9 repelling beads joined by 13 springs

Classical beads a to i move in three dimensions. Each of the springs ab, ac, af, ai, bc, bh, cd, de, df, di, ef, eg, gh has the energy r²/2, and each of the 36 pairs of beads adds 1/r, r being their distance. Springs can cross. Enclose the lowest energy E₀.

Bounds are rounded outwards (lower ones down, upper ones up), the best c down, and energies in other dimensions up. Gaps come from the printed bounds.

For any w > 0, 1/r ≥ m(w) − wr²/2 with m = (3/2)w^(1/3), and equality at w = 1/r³. Giving each pair a weight w leaves Σ m(w) plus a quadratic form in the positions, with the matrix Ω = L − L(w), where L is the springs' graph Laplacian and L(w) that of the weights. So Ω ⪰ 0 proves E₀ ≥ Σ m(w).

Equal weights. The degrees are 4, 3, 3, 4, 3, 3, 2, 2, 2, and det(λ − L) = λ(λ − 3)(λ − 5)(λ² − 5λ + 5)(λ⁴ − 13λ³ + 56λ² − 91λ + 45). Its lowest nonzero root, 0.88136, must cover the eigenvalue 9w of L(w), so w = 0.09792 (rounded down) and E₀ ≥ 24.88.

Paths. There are 13, 16, 7 pairs at graph distances D = 1, 2, 3. Try w = c/D³. By Cauchy–Schwarz a pair's r² is at most D times the sum of r² along a shortest path, so it loads each spring there by c/D², shared equally among such paths. The loads, divided by c, are
bh eg: 1 + 3/4 + (10/3)/9 = 2.1204
ab de: 1 + 3/4 + (7/3)/9 = 2.0093
af cd: 1 + (10/3)/4 + (4/3)/9 = 1.9815
gh: 1 + 2/4 + (7/3)/9 = 1.7593
ai di: 1 + (7/3)/4 + 1/9 = 1.6944
bc ef: 1 + 2/4 + (4/3)/9 = 1.6481
ac df: 1 + (4/3)/4 = 1.3333
Loads up to 1 keep Ω ⪰ 0, so c ≈ 0.4716. The unrounded c gives m ≈ 1.1676, 0.5838, 0.3892 and E₀ ≥ 27.24. Testing Ω directly allows c = 0.5813, for 29.21.

Free weights. E is convex in the Gram matrix of the beads, so its minimum in 8 dimensions is easy to find, and its unrounded distances give the best w, here rounded down.
pairs | D | r | w | m
ab de | 1 | 1.363 | 0.395 | 1.100585
ac df | 1 | 1.040 | 0.888 | 1.441769
af cd | 1 | 1.350 | 0.406 | 1.110708
ai di | 1 | 1.254 | 0.507 | 1.196081
bc ef | 1 | 1.152 | 0.654 | 1.302019
bh eg | 1 | 1.376 | 0.384 | 1.090272
gh | 1 | 1.258 | 0.501 | 1.191344
ad | 2 | 1.361 | 0.397 | 1.102439
ae bd | 2 | 2.110 | 0.106 | 0.709894
ah dg | 2 | 2.484 | 0.0652 | 0.603727
bf ce | 2 | 2.155 | 0.0999 | 0.696006
bg eh | 2 | 2.182 | 0.0962 | 0.687305
bi ei | 2 | 2.507 | 0.0634 | 0.598119
cf | 2 | 1.900 | 0.145 | 0.788038
ch fg | 2 | 2.251 | 0.0876 | 0.666182
ci fi | 2 | 1.650 | 0.222 | 0.908257
ag dh | 3 | 2.760 | 0.0475 | 0.543237
be | 3 | 2.280 | 0.0843 | 0.657709
cg fh | 3 | 2.622 | 0.0555 | 0.572166
gi hi | 3 | 3.566 | 0.022 | 0.420306
Ω has the diagonal 1.188, 1.117, 0.442, 1.188, 1.117, 0.442, 0.741, 0.741, 0.371, and exact elimination finds only the positive pivots 1.19, 0.809, 0.231, 0.234, 0.326, 0.006, 0.004, 0.0005. So E₀ ≥ 31.0327. Weights of 14 digits (<0.01 s) give 31.041462, and with the best of 150 descents in 3D,
31.041462 ≤ E₀ ≤ 31.041463.

Relative to the upper bound, the gap is 20% with equal weights, 12% with paths, 5.9% with the best c and under 0.0001% with free weights. The relaxed optimum spans 3 dimensions (numerically), with Σx² = 11.0, 5.15, 0.978 along its principal axes. The best energies found in 1D (38.9110) and in 2D (31.7010) obey the same bound.